Free energy of the spin-½ XY antiferromagnet on the simple cubic lattice with two types of bond at T = 5

The infinite simple cubic lattice has sites A and B in each cell (x,y,z). With a bare letter meaning cell 0, the bonds of type 1 are the translates of A–B, A–B(1,0,0), A–B(0,1,0), A–B(1,0,−1) and A–B(0,1,−1); those of type 2 are the translates of A–B(1,1,−1). Each site has Pauli matrices X, Y, Z, and H is the sum of XᵢXⱼ + YᵢYⱼ over bonds of type 1 and (1/2) XᵢXⱼ + (1/2) YᵢYⱼ over bonds of type 2. Bound f = −T ln tr e^(−H/T) per site.

Bounds are rounded outwards (lower ones down, upper ones up). Gaps and their scale Δ come from the printed numbers, and Δ is rounded up.

Cover the lattice with copies of a tile of N sites. The product of their Gibbs states gives Nf ≤ −T ln tr e^(−H_tile/T) + ⟨cut bonds⟩ (Gibbs–Bogoliubov). For a lower bound, put bonds related by H's symmetries in one class, and divide each coupling in the tile by the share of its class that the tiles keep. H is then the mean of that tiling's symmetric images, and as f is concave in H, Nf is at least the scaled tile's free energy.

The tile 1 = A, 2 = B(1,0,0) has these levels, with Sᶻ = ΣZᵢ/2.
Sᶻ = 0: on ↑↓, ↓↑, [0, 2; 2, 0] gives −2, 2
Sᶻ = ±1: 0
The trace is e^(2/5) + 2 + e^(−2/5) ≈ 4.1621, and the cut bonds average zero, so f ≤ −3.5650. It lacks a class of bond, and so gives no lower bound.

The tile 1 = B(0,0,−1), 2 = A(0,−1,0), 3 = A(−1,0,0), 4 = B, repeated by (1,0,0), (0,2,0) and (0,1,1), has these levels.
Sᶻ = 0: on ↑↑↓↓, ↑↓↑↓, ↑↓↓↑, ↓↑↑↓, ↓↑↓↑, ↓↓↑↑, [0, 0, 2, 2, 0, 0; 0, 0, 2, 2, 0, 0; 2, 2, 0, 0, 2, 2; 2, 2, 0, 0, 2, 2; 0, 0, 2, 2, 0, 0; 0, 0, 2, 2, 0, 0] gives −4√2, 0 (×4), 4√2
Sᶻ = ±1: on ↑↑↑↓, ↑↑↓↑, ↑↓↑↑, ↓↑↑↑, [0, 2, 2, 0; 2, 0, 0, 2; 2, 0, 0, 2; 0, 2, 2, 0] gives −4, 0 (×2), 4
Sᶻ = ±2: 0
The trace is e^(1.131) + 2e^(4/5) + 10 + 2e^(−4/5) + e^(−1.13) ≈ 18.772, so f ≤ −3.6654.

The tile 1 = B(0,0,−1), 2 = A(0,−1,0), 3 = B(1,−1,0), 4 = A(−1,0,0), 5 = B, 6 = A(0,−1,1), repeated by (1,0,0), (0,3,0) and (0,1,1), has these levels.
Sᶻ = 0: −9.069, −2 − 2√2, −4.301, −2√3 (×2), −3.354, −2 (×2), 2 − 2√2, −0.122, 0.122, −2 + 2√2, 2 (×2), 3.354, 2√3 (×2), 4.301, 2 + 2√2, 9.069
Sᶻ = ±1: the characteristic polynomial has the factor E⁴ − 72E² + 640, and the levels are −7.849, −2√6, −3.223, −2√2 (×2), 0 (×5), 2√2 (×2), 3.223, 2√6, 7.849
Sᶻ = ±2: on ↑↑↑↑↑↓, ↑↑↑↑↓↑, ↑↑↑↓↑↑, ↑↑↓↑↑↑, ↑↓↑↑↑↑, ↓↑↑↑↑↑, [0, 2, 0, 2, 0, 0; 2, 0, 2, 0, 2, 0; 0, 2, 0, 0, 0, 2; 2, 0, 0, 0, 2, 0; 0, 2, 0, 2, 0, 2; 0, 0, 2, 0, 2, 0] gives −2 − 2√2, −2, 2 − 2√2, −2 + 2√2, 2, 2 + 2√2
Sᶻ = ±3: 0
With them unrounded, the trace is e^(1.81) + 2e^(1.57) + 2e^(0.98) + 3e^(0.97) + e^(0.86) + … ≈ 84.584, so f ≤ −3.6981.

These are the bounds from the tiles found to keep the most squared coupling, with times that leave out that search.
N | bonds kept | f ≥ | f ≤ | time
2 | 1 of 6 | – | −3.5650 | <0.01 s
4 | 4 of 12 | – | −3.6654 | <0.01 s
6 | 7 of 18 | – | −3.6981 | 0.01 s
8 | 12 of 24 | −4.5118 | −3.7285 | 0.04 s
10 | 15 of 30 | −4.4830 | −3.7347 | 0.2 s
12 | 20 of 36 | −4.4000 | −3.7614 | 3 s

Now order the sites by z, then y, then x, then letter. Give each a shield, a few earlier sites, and let h be its bonds to earlier sites. By strong subadditivity, f is at least the mean over sites of ⟨h⟩ − T[S(site and shield) − S(shield)]. Each term alone is at least −T ln λmax(R), where R is e^(−h/T) traced over the site.
A has the earlier neighbours B(1,1,−1), B(0,1,−1), B(1,0,−1), and R has eigenvalues 2.020 (×2), 2.124 (×2), 2.185 (×2), 2.412 (×2). Its shield then grows by A(−1,0,0), A(1,−1,0), A(0,−1,0).
B has the earlier neighbours A, A(−1,0,0), A(0,−1,0), and R has eigenvalues 2.081 (×4), 2.250 (×2), 2.587 (×2). Its shield then grows by B(1,−1,0), B(−1,0,0), B(0,−1,0).
So −(5/2) ln(2.412 × 2.587) gives f ≥ −4.58. The Markov entropy decomposition instead minimizes that mean over density matrices that agree wherever their images under H's symmetries overlap, with shields grown to k sites. Its gap to the best tiling's f ≤ −3.7614 is given relative to Δ = 0.623, the most that the best lower bound lets f lie below −T ln 2.
k | unknown averages | f ≥ | gap/Δ | time
3 | 26 | −4.3951 | 102% | 0.2 s
4 | 118 | −4.1357 | 60% | 0.5 s
5 | 491 | −4.1126 | 56% | 3 s
6 | 1618 | −4.0881 | 52% | 35 s

These are some uncertified averages in the density matrices that attain those bounds, with a dash where none of them holds the sites.
average | k = 3 | k = 4 | k = 6
⟨XX⟩ on A, B | −0.324 | −0.277 | −0.259
⟨XX⟩ on A, B(1,0,0) | −0.322 | −0.278 | −0.257
⟨XX⟩ on A, B(1,1,−1) | −0.305 | −0.239 | −0.208
⟨XX⟩ on A, A(−1,0,0) | 0.566 | 0.265 | 0.204
⟨XX⟩ on B(1,1,−1), A(−1,0,0) | – | −0.441 | −0.397
⟨XX⟩ on B(0,1,−1), B(1,0,−1) | 0.562 | 0.260 | 0.209
⟨XX⟩ on B(1,0,−1), A(−1,0,0) | – | −0.506 | −0.409
⟨XX⟩ on A, B(1,−1,0) | – | −0.464 | −0.373
⟨XX⟩ on A(−1,0,0), B(1,−1,0) | – | −0.462 | −0.367

With translations as the only lattice symmetry, k = 4 gives −4.2352. For comparison, the high-temperature series −T ln 2 − (21/8)T⁻¹ + (11/64)T⁻³ is no bound. It is set beside the bounds on f here.
T | k = 4 ≥ | tiles ≤ | series
20 | −13.999 | −13.936 | −13.994
10 | −7.222 | −7.079 | −7.194
5 | −4.136 | −3.761 | −3.989
5/2 | −3.207 | −2.321 | −2.772
5/4 | −3.166 | −1.906 | −2.878